Ground state of 15 particles with the logarithmic repulsion −ln r on a sphere under gravity

15 identical classical particles lie on the sphere ρ² + z² = 1, each with the energy U = (1 + z) (ρ is the distance from the z axis). Each of the 105 pairs adds v = −ln r, with r the straight-line distance. Enclose the lowest energy E₀ over all configurations.

Bounds are rounded outwards (lower ones down, upper ones up). Gaps come from the printed bounds, and shares of the gap are rounded so that they add up.

The tangent in r² at r = 1.46 gives v ≥ 0.12156 − 0.23457r² (rounded outwards). All points lie in a ball of squared radius 1, so Σ_pairs r² ≤ 225, while U ≥ 0, and E₀ ≥ −40.1.

The best of 600 numerical descents (point group C2), with its particles grouped by place on the meridian, and with distances and energies from the unrounded positions:
particles | ρ | z | azimuths φ (°) | nearest r | ΣU | Σv within
1 | 0 | 1 | – | 1.058 | 2.0000 | 0
6 | 0.9 to 0.96 | 0.26 to 0.44 | 0 59 114 180 239 294 | 0.88 to 0.94 | 8.2074 | −4.2884
6 | 0.81 to 0.94 | −0.58 to −0.35 | 26 86 145 206 266 325 | 0.82 to 0.87 | 3.2142 | −3.5966
2 | 0.367 | −0.93 | 163 343 | 0.733 | 0.1393 | 0.3103
Pairs between rows add −0.6824 (1 with 2), −3.2172 (1 with 3), −1.3509 (1 with 4), −12.5589 (2 with 3), −5.8348 (2 with 4), −0.2084 (3 with 4). The total, verified and rounded up, gives E₀ ≤ −17.866.

Let K(x, x′) = Σ_m K_m(s, s′) cos m(φ − φ′), s being the place on the meridian. If each K_m is a positive semidefinite form in a few functions of s, then Σ_ij K, with i = j included, is a sum of squares. Subtracting it and sharing the one-body terms among the pairs gives E₀ ≥ 105 min [v − 2K(x, x′) + W(x) + W(x′)] with W = [U − K(x, x)]/14. With functions adapted to the trial configuration above, a semidefinite program picks K at sampled positions, and the minimum is then bounded rigorously on small cells that cover all positions. Its dual, the relaxed optimum, is a pair distribution that no configuration need have. The table gives its (uncertified) particle count and mean z in zones cut midway between the rows above. Gaps are relative to 15a|v′(a)| = 15.0, with a = 0.871 the median nearest distance.
functions for m = 0, 1, … | relaxed optimum | lower bound | gap | seconds
4 2 1 | 0.47 at 0.92, 4.6 at 0.62, 9.67 at −0.49, 0.26 at −0.97 | −20.99 | 21% | 5.6
6 3 2 1 | 0.86 at 0.9, 5.14 at 0.41, 6.26 at −0.31, 2.74 at −0.91 | −18.743 | 5.8% | 6.2
7 5 4 3 2 1 | 0.46 at 0.96, 6.35 at 0.4, 5.79 at −0.41, 2.4 at −0.87 | −17.962 | 0.64% | 6.7
10 8 7 5 4 3 3 2 | 0.79 at 0.94, 5.71 at 0.4, 6.47 at −0.41, 2.03 at −0.89 | −17.927 | 0.41% | 7.7
13 11 10 9 7 6 5 5 4 3 2 | 0.86 at 0.92, 5.97 at 0.37, 6.29 at −0.44, 1.88 at −0.9 | −17.916 | 0.33% | 17

A harmonic costs nothing on a thin ring where its own sum vanishes. On the trial's first row of 6, the unrounded angles give Σ_ij cos m(φ − φ′) = 0, 0.16, 0, 0.58, 0, 33.31, 0, 2.53, 0, 3.2 for m = 1 to 10. Of the best kernel's gap of 0.050 (with shares from unrounded values), 36% is the trial's Σ_ij K, led by m = 2 (17%), m = 0 (9%) and m = 4 (8%). Passing from sampled positions to whole cells loses 13%, and the rest is pairs above the minimum.

The number n of particles with z > cos(3π/16) ≈ 0.831 is 1 in the trial and 0.96 in the best kernel's relaxed optimum. Adding up the table's zones by their means would give 0.86, but the cut runs through a zone. Once n is fixed, pairs with two, one or no particles there can have separate minima. For n = 1 a new kernel gives 14 × (−0.17061) + 91 × (−0.170628) ≥ −17.916. One more kernel is made for n = 0 and one for n = 2 to 15 together (40 s in all), and each n takes the best bound from any kernel, the earlier ones included:
n | E, at least
0 to 1 | −17.916
2 | −17.915
3 | −17.912
4 | −17.909
5 | −17.905
6 | −17.903
7 | −17.900
8 | −17.898
9 | −17.896
10 | −17.894
11 | −17.893
12 | −17.892
13 to 15 | −17.891
No value of n is ruled out. In all, −17.916 ≤ E₀ ≤ −17.866, a gap of 0.33% against the tangent's 148%.